Glauber dynamics of a lattice gas on the anisotropic triangular lattice

Every site of the anisotropic triangular lattice (each site has 4 slanted bonds and 2 horizontal bonds) has a particle (●) or none (○). A configuration's weight has a factor 2 per slanted bond with both ends occupied, 1/3 per horizontal bond with both ends occupied and 2 per particle. At rate 1 each site is redrawn given the rest. Bound the generator's least nonzero decay rate Δ, for all large periodic systems whose sides are multiples of 6 cells.

All bounds and ranges are rounded outwards (lower limits down, upper ones up). The percentage width comes from the printed bounds.

Dobrushin's bound. A one-site difference between two coupled copies heals at rate 1. It spreads to a neighbour no faster than its influence, the total variation by which it changes that neighbour's law. So Δ ≥ 1 − Σ influence. Throughout, outside neighbours are treated as independent, even if shared or adjacent, which only adds cases. A site's law, as one neighbour (the partner) changes, with one row for each value of its odds:
other neighbours | odds ●:○ without the partner | P(●) if the partner is ●, ○ | influence
slanted bond (largest only):
slanted ●●●, horizontal ●● | 16:9 | 32/41, 16/25 | 144/1025
slanted ●●○, horizontal ●● | 8:9 | 16/25, 8/17 | 72/425
slanted ●●○, horizontal ●○ | 8:3 | 16/19, 8/11 | 24/209
slanted ●○○, horizontal ●● | 4:9 | 8/17, 4/13 | 36/221
slanted ●○○, horizontal ●○ | 4:3 | 8/11, 4/7 | 12/77
slanted ○○○, horizontal ●● | 2:9 | 4/13, 2/11 | 18/143
slanted ○○○, horizontal ●○ | 2:3 | 4/7, 2/5 | 6/35
slanted ○○○, horizontal ○○ | 2:1 | 4/5, 2/3 | 2/15
horizontal bond (largest only):
slanted ●●●●, horizontal ● | 32:3 | 32/41, 32/35 | 192/1435
slanted ●●●○, horizontal ● | 16:3 | 16/25, 16/19 | 96/475
slanted ●●○○, horizontal ● | 8:3 | 8/17, 8/11 | 48/187
slanted ●●○○, horizontal ○ | 8:1 | 8/11, 8/9 | 16/99
slanted ●○○○, horizontal ● | 4:3 | 4/13, 4/7 | 24/91
slanted ●○○○, horizontal ○ | 4:1 | 4/7, 4/5 | 8/35
slanted ○○○○, horizontal ● | 2:3 | 2/11, 2/5 | 12/55
slanted ○○○○, horizontal ○ | 2:1 | 2/5, 2/3 | 4/15
Here 1 − (4·6/35 + 2·4/15) is about −0.22, so it fails.

Pairs. Minus the generator is a sum H of projectors hₓ = 1 − (conditional average over site x), which commute unless adjacent, so H² ≥ H + Σ{h,h′} over bonds. Also {h,h′} ≥ −c(h + h′), with c the two sites' maximal correlation given the rest. The largest distinct values:
bond | their odds without each other | joint weights | c²
slanted | 2:3, 2:3 | [[8,6], [6,9]] | 36²/(14·15·14·15) = 36/1225
horizontal | 2:1, 2:1 | [[4,6], [6,3]] | 24²/(10·9·10·9) = 16/225
So the largest c on each bond equals the largest influence, and this gains nothing on Dobrushin.

Clusters. A semidefinite program shares the products in H² among the bonds and the connected sets of k sites, so that each set's Σb{h,h′} + Σah is ≥ 0 for every boundary. Then Δ ≥ 1 − Σa, summed over the sets that contain a site.
k | shapes | boundary cases | Δ ≥ (each a constant) | Δ ≥ (each a depends on the neighbours) | unknowns in the latter | seconds
2 | 2 | 133 | fails (≈ −0.22) | fails (≈ −0.020) | 44 | 0.08
3 | 4 | 2394 | 0.367 | 0.445 | 274 | 6
Without the positive products of non-neighbours, k = 3 gives 0.445.

Upper bound. Δ ≤ ⟨H²⟩/⟨H⟩ for any test function. Take Σεₓuₓ, with u = 1, 0 on ●, ○ and ε having phases in multiples of π/3 whose differences have mean cosine 1/2 on slanted bonds and −1/2 on horizontal bonds (averaging over the pattern's symmetric images gives every such bond that mean). With dₓ = hₓuₓ, the ratio is 1 + 2Σ_bonds Re(ε*ε′)⟨dd′⟩/Σ_sites |ε|²⟨d²⟩. Each average lies between its extremes over all boundary conditions of a surrounding patch:
patch | ⟨d²⟩ | ⟨dd′⟩ slanted | ⟨dd′⟩ horizontal | Δ ≤
10 sites (0.04 s) | 0.119 to 0.22 | −0.0328 to −0.012 | 0.0199 to 0.0458 | 0.801
14 sites (0.08 s) | 0.133 to 0.216 | −0.0309 to −0.0142 | 0.0209 to 0.0415 | 0.772
20 sites (0.8 s) | 0.162 to 0.196 | −0.0283 to −0.0178 | 0.0247 to 0.0396 | 0.693
Per cell, the last is 1 + (−2·0.0178 − 0.0247)/(0.196). So 0.445 ≤ Δ ≤ 0.693, a width of 36% of the upper bound.